Onsager's bound for 41 ions in a round harmonic trap

41 classical point ions move in three dimensions: 20 of kind A (charge q = 1, stiffness s = 1), 8 of kind B (charge q = 1, stiffness s = 4), 3 of kind C (charge q = 1, stiffness s = 6) and 10 of kind D (charge q = 1, stiffness s = 8). A pair at distance r has the energy qq′/r, and the trap gives each particle qsρ²/2, where ρ is its distance from the centre. Enclose the lowest energy E₀.

Bounds are rounded outwards (lower ones down, upper ones up). Percentage gaps come from the printed bounds.

Onsager's idea is to smear each charge over a ball of radius a. By Newton's theorem that can only lower the repulsions, and it adds the self-energy 3q²/(5a). The result is a charged fluid, whose energy is convex in its density, so it can't lie below the fluid's equilibrium.

The fluid. A layer that encloses the charge y balances at ρ³ = y/s, and adds (3/2)(sy²)^(1/3) per unit charge, whose integral is 0.9(sy⁵)^(1/3). Stiffer kinds lie inside, with empty gaps between them.
kind | y | ρ | energy
D | 0 to 10 | 0 to 1.077 | 83.55
C | 10 to 13 | 1.186 to 1.294 | 41.63
B | 13 to 21 | 1.481 to 1.738 | 125.68
A | 21 to 41 | 2.759 to 3.448 | 294.89
The total is 545.75.

Smearing also raises a particle's trap energy by (3/10)qsa². The two costs are least at a³ = q/s, when the ball has the fluid's density, and then total 0.9q²/a. The table uses the unrounded a.
kind | a | cost each | cost in all
A | 1 | 0.9 | 18.00
B | 0.63 | 1.42866 | 11.43
C | 0.5503 | 1.63541 | 4.91
D | 0.5 | 1.8 | 18.00
Subtracting 52.34 gives E₀ ≥ 493.41.

The best of 300 numerical descents gives 493.41 ≤ E₀ ≤ 500.98. Its particles lie at these ρ:
kind | fluid | crystal | 2a | median distance to the nearest particle of any kind
A | 2.76–3.45 | 20 at 3.03–3.07 | 2.00 | 1.90
B | 1.48–1.74 | 8 at 1.52–1.53 | 1.26 | 1.02
C | 1.19–1.29 | 3 at 1.18 | 1.10 | 0.90
D | 0.00–1.08 | 10 at 0.68–0.84 | 1.00 | 0.80

Overlapping balls account for 0.9% of the gap (uncertified, from unrounded values): 20 BD pairs within 1.13, the closest at 1.00 (under 0.1%); 12 CD pairs within 1.05, the closest at 0.90 (0.1%) and 21 DD pairs within 1.00, the closest at 0.76 (0.8%). The rest is the smeared crystal's energy above the fluid's. Relative to the correlation energy, 44.77, by which the crystal undercuts the 545.75 of the fluid, the gap is 17%. Other shapes, each at its best size, do no better:
smearing | lower bound | gap
hollow spheres | 490.8 | 23%
Gaussian clouds | 491.64 | 21%
balls of one radius, 0.649 | 488.8 | 27%

By the virial theorem the trap holds a third of E₀, so in any ground state its energy is between 164.47 and 167.00.